The transverse-field Ising model on a polyhedron of 16 triangles and 1 quadrilateral, at Γ = 3

With Pauli matrices on 11 sites, H = C − Γ Σ Xᵢ and C = Σ J ZᵢZⱼ over 26 bonds:
J = 2 on 1–8, 2–6, 6–9, 6–11, 7–8, 7–9, 8–10, 9–10, 9–11
J = 1 on 1–2, 1–3, 2–3, 2–7, 3–6, 6–7
J = −1 on 1–4, 2–8, 3–4, 3–5, 4–5, 4–10, 4–11, 5–6, 5–11, 8–9, 10–11
Bound the lowest energy E₀.

Bounds are rounded outwards (lower ones down, upper ones up), and the values g(b) are rounded down before they are summed. Errors come from the printed bounds.

C is least, −25, in 2 configurations, such as {2,8,9} down, which frustrates 1–3, 3–6, 6–7, 6–11. So −25 − 11×3 = −58 ≤ E₀ ≤ −33, the energy with every X = 1. Give each site half of its bonds' energy, of size at most ½Σ|J|. Xᵢ anticommutes with that, so E₀ ≥ −√(3² + 2²) − 3×√(3² + 2.5²) − 3×√(3² + 3²) − √(3² + 3.5²) − √(3² + 4²) − 2×√(3² + 4.5²) ≥ −48.476. That ignores frustration. Sharing out only 0.95C, and bounding the rest by C's minimum, E₀ ≥ −0.05×25 − √(3² + 1.9²) − 3×√(3² + 2.375²) − 3×√(3² + 2.85²) − √(3² + 3.325²) − √(3² + 3.8²) − 2×√(3² + 4.275²) ≥ −48.459.

No off-diagonal element is positive, so E₀ ≥ min Hψ/ψ over configurations, for any ψ > 0 (Barta). Take ψ = r^(C/2) with r = 0.866. If flipping site i raises C by 2bᵢ, then Hψ/ψ = Σ g(bᵢ) with g(b) = −b/2 − 3×0.866ᵇ, which is at least −5.322 at b = 9, −4.949 at 8, −4.596 at 7, −4.266 at 6, −3.962 at 5, −3.688 at 4, −3.449 at 3, −3.25 at 2, −3.098 at 1, −3 at 0, −2.965 at −1, −3.001 at −2, −3.12 at −3, −3.334 at −4, −3.66 at −5, −4.113 at −6, −4.713 at −7, −5.484 at −8, −6.452 at −9. The worst configuration at 9 of the 25 values of C:
C | configurations | down spins of the worst | Hψ/ψ
−25 | 2 | {2,8,9} | g(9) + g(8) + 2g(6) + g(5) + 2g(4) + 2g(3) + 2g(1) ≥ −43.235
−23 | 4 | {2,3,8,9} | g(9) + g(8) + g(6) + g(5) + 2g(4) + 3g(3) + g(2) + g(−1) ≥ −42.437
−19 | 12 | {2,3,5,8,9} | g(9) + g(8) + g(6) + g(5) + 2g(4) + 4g(1) + g(−2) ≥ −41.268
−7 | 140 | {2,8} | 2g(6) + g(5) + g(4) + g(3) + g(2) + g(1) + g(0) + g(−1) + g(−3) + g(−9) ≥ −41.516
1 | 222 | {2,5,8} | 2g(6) + 2g(3) + g(2) + g(0) + g(−1) + g(−3) + g(−4) + g(−5) + g(−9) ≥ −41.211
9 | 108 | {1,4,5,10} | g(5) + 2g(4) + g(1) + 2g(−2) + 2g(−3) + g(−6) + g(−7) + g(−9) ≥ −41.956
13 | 46 | {5,8} | g(4) + g(3) + g(2) + g(1) + g(−2) + 2g(−3) + g(−4) + g(−6) + 2g(−9) ≥ −43.077
19 | 10 | {4,5,8} | g(4) + g(0) + g(−1) + 2g(−2) + g(−3) + 2g(−5) + g(−6) + 2g(−9) ≥ −43.112
27 | 2 | {4,5} | g(−2) + g(−3) + 3g(−4) + 3g(−5) + g(−6) + g(−7) + g(−9) ≥ −42.381
The other 16 values of C give at least −41.895, so Barta's bound is E₀ ≥ −43.235.

The eigenvector certifies −38.58653 ≤ E₀ ≤ −38.58652. It has mean X ≈ 0.76, and weight ≈ 0.10 on the 2 minima of C. Optimized Barta and Rayleigh bounds, with sizes counted after symmetry, and errors from that upper end relative to the 5.58652 that it gains below −33:
  log ψ ∝ C (1 parameter): −43.209 (83%) and −38.076 (9.1%)
  a weight per bond (26 parameters, 0.2 s): −40.715 (38%) and −38.266 (5.7%)
  + ZᵢZⱼ at distance 2 (53 parameters, 0.7 s): −39.557 (17%) and −38.534 (0.94%)
  + all ZᵢZⱼ (55 parameters, 0.2 s): −39.426 (15%) and −38.540 (0.83%)
  + any function of each bᵢ (98 parameters, 2 s): −38.889 (5.4%) and −38.5768 (0.17%)
Minimizing ⟨H⟩ subject only to ⟨O†O⟩ ≥ 0 needs no enumeration. It gives −39.345 (14%; 176 moments) with O spanned by 1 and single Paulis and −39.345 (14%; 611 moments, 0.1 s) with bond ZZ too.

The two simple lower bounds at other fields, each retuned, with wC shared out among the sites and the rest bounded by C's minimum:
Γ | w | anticommutation ≥ | r | Barta ≥ | E₀ ≤
0.25 | 0.1 | −26.99 | 0.634 | −25.60 | −25.12
1 | 0.3 | −32.83 | 0.756 | −28.84 | −26.78
10 | 1 | −115.74 | 0.952 | −113.63 | −111.34